Bounds on the magnetization of the Hubbard model with correlated hopping on the two-leg ladder at n = 5/4

Spin-½ electrons move on an infinite one-dimensional lattice with sites A and B in each cell. Each cell's bonds, with the far end's cell offset in brackets, are of two types:
  α (legs): A–A(1), B–B(1)
  β (rungs): A–B
Each site has three bonds.

  H = Σ_bonds [−t T_ij + κ(X_ij + X_ji)] + Σ_sites U d_i,

with T_ij = Σ_σ (c†_iσ c_jσ + h.c.), n_i = n_i↑ + n_i↓, d_i = n_i↑ n_i↓ and X_ij = Σ_σ (c†_iσ c_jσ + h.c.) n_i,−σ. Here t = 1, κ = −0.5 and U = 4. There are n = 5/4 electrons per site, or 5/2 per cell. Let m be twice the total Sᶻ per site, and e(m) the lowest energy per site at that m. How large can m be in a ground state, with and without a field term −b m?

Bounds are rounded outwards (lower ones down, upper ones up), the lines' intercepts down and trial values Φ up; a tiny safety margin can shift even round values. Percentages come from the printed numbers, and the percentage of saturation is rounded up.

Lower bounds come from Anderson's argument. In a symmetry-averaged state equivalent terms have equal means, so one cell of H − μ Σ n_i − 2bSᶻ has the same mean as any cluster operator h with the same total coefficient for each type of term. That mean is at least the lowest level of h over all particle numbers. All sites are equivalent. The coefficients are optimized on the sites A0 A1 B1 A2, and then on A0 B0 A1 B1 A2 B2 A3 B3, there with T_ij and S_i·S_j allowed on further pairs (S_i the spin at i), in 13 s a point. Sites are named by position, so B1 is site B of cell 1. Upper bounds are from matrix-product states of bond dimension up to 56. The gap between the two is given relative to the energy 1.786 that the lowest trial state gains over uncorrelated sites, filled at random so as to minimize just the on-site terms. These have energy 1.000.

At m = 1/12, with sites numbered from 1 as listed, the coefficients on four sites, at μ = 2.64 and b = 0.13, round to
  h = −2(T_12 + T_24)/2 − T_23 − 1.26(X_12 + X_42)/2 − 0.74(X_21 + X_24)/2 − 0.37 X_23 − 0.63 X_32 + 0.28(d_1 + d_4)/2 + 7.58 d_2 + 0.14 d_3 + 0.44(n_1 + n_4)/2 − 5.94 n_2 + 0.22 n_3 + 0.02(Sᶻ_1 + Sᶻ_4)/2 − 0.55 Sᶻ_2 + 0.01 Sᶻ_3.
With 0, 1, 2, … electrons the lowest levels are about 0.00, −6.65, −9.07, −9.17, −9.272, −9.299, −9.293, −7.25, −2.56. The proved minimum gives e ≥ [−9.2995 + 2.64 × 2.5 + 0.13 × 1/6]/2 ≥ −1.339.

At m = 7/12, the coefficients on four sites, at μ = 3.4 and b = 1.6, round to
  h = −2(T_12 + T_24)/2 − T_23 + 0.08(X_12 + X_42)/2 − 2.08(X_21 + X_24)/2 − 1.04 X_23 + 0.04 X_32 + 2.02(d_1 + d_4)/2 + 4.97 d_2 + 1.01 d_3 − 2.65(n_1 + n_4)/2 − 2.83 n_2 − 1.32 n_3 − 2.09(Sᶻ_1 + Sᶻ_4)/2 − 3.26 Sᶻ_2 − 1.05 Sᶻ_3.
The levels are about 0.00, −5.32, −8.55, −10.22, −11.860, −11.909, −11.870, −11.48, −5.60. The proved minimum gives e ≥ [−11.9094 + 3.4 × 2.5 + 1.6 × 7/6]/2 ≥ −0.772. A separate certificate, not shown, has less rounded coefficients, and its own minimum over all particle numbers gives −0.770.

The table's other lower bounds, including all those on 8 sites, come from separate certificates that are not shown. Unless stated otherwise, what follows uses the better lower bound in each row. Full polarization is m = 3/4. Each certificate holds at every m, as a line of slope b below e(m).
m | lower bound, 4 sites | lower bound, 8 sites | upper bound | gap | the better bound's line
0 | −1.344 | −0.979 | −0.786 | 11% | −0.979 − 0.005m
1/12 | −1.339 | −0.954 | −0.774 | 10% | −0.984 + 0.359m
1/4 | −1.290 | −0.877 | −0.737 | 7.8% | −1.015 + 0.549m
5/12 | −1.034 | −0.750 | −0.618 | 7.4% | −1.155 + 0.972m
1/2 | −0.903 | −0.653 | −0.518 | 7.6% | −1.395 + 1.483m
7/12 | −0.770 | −0.505 | −0.400 | 5.9% | −1.541 + 1.776m
3/4 | −0.501 | −0.208 | −0.136 | 4.0% | –
At full polarization any large enough b will do, so no line is listed.

Without a field, no line may lie above a trial energy at the ground state's m. Here the state with m = 0 reaches −0.786, so m ≤ (−0.786 + 1.155)/0.972 ≤ 0.38. That is 51% of saturation at most. By convexity and spin reversal e(0) is the minimum, so full polarization costs at least −0.208 + 0.786 = 0.578 and at most −0.136 + 0.979 = 0.843 per site. To beat the state with m = 1/2, saturation needs b ≥ (−0.208 + 0.518)/0.25 ≥ 1.240.

In a field, m minimizes e − bm. A line a + sm and a trial value Φ of e − bm then require a + (s − b)m ≤ Φ.
  At b = 0.4 the state with m = 1/4 reaches −0.837, so m ≤ (−0.837 + 1.541)/(1.776 − 0.4) ≤ 0.52.
  At b = 0.7 the state with m = 1/4 reaches −0.912, so m ≤ (−0.912 + 1.541)/(1.776 − 0.7) ≤ 0.59.
  At b = 1.1 the state with m = 5/12 reaches −1.076, so m ≥ (−1.076 + 0.984)/(0.359 − 1.1) ≥ 0.12 and m ≤ (−1.076 + 1.541)/(1.776 − 1.1) ≤ 0.69.
  At b = 1.4 the state with m = 1/2 reaches −1.218, so m ≥ (−1.218 + 1.015)/(0.549 − 1.4) ≥ 0.23.

Convexity also brackets the field that holds a given m between chords (lower limits under 0.01 are left out):
  m = 1/12: b ≤ (−0.618 + 0.954)/(1/3) ≤ 1.01
  m = 1/4: b ≤ (−0.400 + 0.877)/(1/3) ≤ 1.44
  m = 5/12: b ≥ (−0.750 + 0.786)/(5/12) ≥ 0.08 and b ≤ (−0.136 + 0.750)/(1/3) ≤ 1.85
  m = 1/2: b ≥ (−0.653 + 0.737)/0.25 ≥ 0.33 and b ≤ (−0.136 + 0.653)/0.25 ≤ 2.07
  m = 7/12: b ≥ (−0.505 + 0.737)/(1/3) ≥ 0.69 and b ≤ (−0.136 + 0.505)/(1/6) ≤ 2.22